Extinction rate of an epidemic with temporary immunity

Each site of an infinite chain is empty (0) or holds a particle (infected, I, or recovered and immune, R). Strings of adjacent sites change as follows:
I → R at rate 1
R → 0 at rate 2
I0 → II and 0I → II at rate 0.25 each
R → I at rate 1
Bound the gap α above the empty state: the supremum of the rates at which the mean particle number decays exponentially from every finite start.

Bounds are rounded outwards (lower ones down, upper ones up). Percentages come from the printed bounds.

Let [w] count the occurrences of a pattern w, with * for any site, and let a prime denote the expected rate of change. Empty sites can be eliminated, as in [I0] = [I] − [II] − [IR]. Then
[I]′ = −0.5[I] + [R] − 0.5[II] − 0.25[IR] − 0.25[RI]
[R]′ = [I] − 3[R]
[II]′ = 0.5[I] − 2.5[II] + 0.75[IR] + 0.75[RI] + 0.5[I*I] − 0.5[III] − 0.5[IRI]
[IR]′ = [II] − 4[IR] + [RR] + 0.25[I*R] − 0.25[IIR] − 0.25[IRR]
[RI]′ = [II] − 4[RI] + [RR] + 0.25[R*I] − 0.25[RII] − 0.25[RRI]
[RR]′ = [IR] + [RI] − 6[RR]

Lower bounds. These equations need not close. It is enough to find a combination F, at least a multiple of the particle number, with F′ ≤ −γF in every finite configuration; then α ≥ γ.
- F = 20[I] + 7[R] has F′ = −3[I] − [R] − 10[II] − 5[IR] − 5[RI]. On the configurations I, R, II, IR, RI, RR, −F′/F is 0.15, 0.14, 0.40, 0.33, 0.33, 0.14. In general −F′ − 0.14F = 0.2[I] + 0.02[R] + 10[II] + 5[IR] + 5[RI] ≥ 0, so α ≥ 0.14.
- F = 50[I] + 19[R] − 19[II] − 8[IR] − 8[RI] − 3[RR] = 31[I] + 16[R] + 8[0I] + 3[0R] + 11[I0] + 6[IR] has F′ = −15.5[I] − 7[R] + 6.5[II] + 2.25[IR] + 2.25[RI] + 2[RR] − 9.5[I*I] − 2[I*R] + 9.5[III] + 2[IIR] + 9.5[IRI] + 2[IRR] − 2[R*I] + 2[RII] + 2[RRI]. On the configurations I, R, II, IR, RI, RR, −F′/F is 0.31, 0.37, 0.30, 0.33, 0.33, 0.34. In general −F′ − 0.29F = 0.01[I] + 0.36[R] + 1.13[0R] + 0.99[I0] + 2.19[IR] + 0.07[RI] + 9.5[I0I] + 2[I0R] + 2[R0I] ≥ 0, so α ≥ 0.29.

Upper bounds. Ending the process once its particles span more than 2 sites only speeds the decay. The shapes I, R, II, IR, RI, RR then have the generator G = [[−1.5,1,0.5,0,0,0], [1,−3,0,0,0,0], [0,0,−2.5,1,1,0], [2,0,1,−4.25,0,1], [2,0,1,0,−4.25,1], [0,4,0,1,1,−6]]. The vector f = (27, 11, 28, 27, 27, 18) has −Gf = (15.5, 6, 16, 14.75, 14.75, 10) ≤ 0.575f, so α ≤ 0.575. Widths 1, 2, 3, 5, 7 with f optimized give 1.00, 0.567, 0.419, 0.340, 0.3249 (the last in 1 s).

An F with F′ ≥ −γF likewise gives α ≤ γ. Linear programs over the patterns up to each length, verified in integers, give:
length | α ≥ | α ≤ | seconds
1 | 0.149 | 0.586 | 0.2
2 | 0.3148 | 0.401 | 0.2
3 | 0.3203 | 0.352 | 0.2
4 | 0.3210 | 0.334 | 0.7
5 | 0.3211 | 0.3264 | 8

So 0.3211 ≤ α ≤ 0.3249, a width of 1.2% of the upper bound. Counts of single sites reach 46% of the upper bound.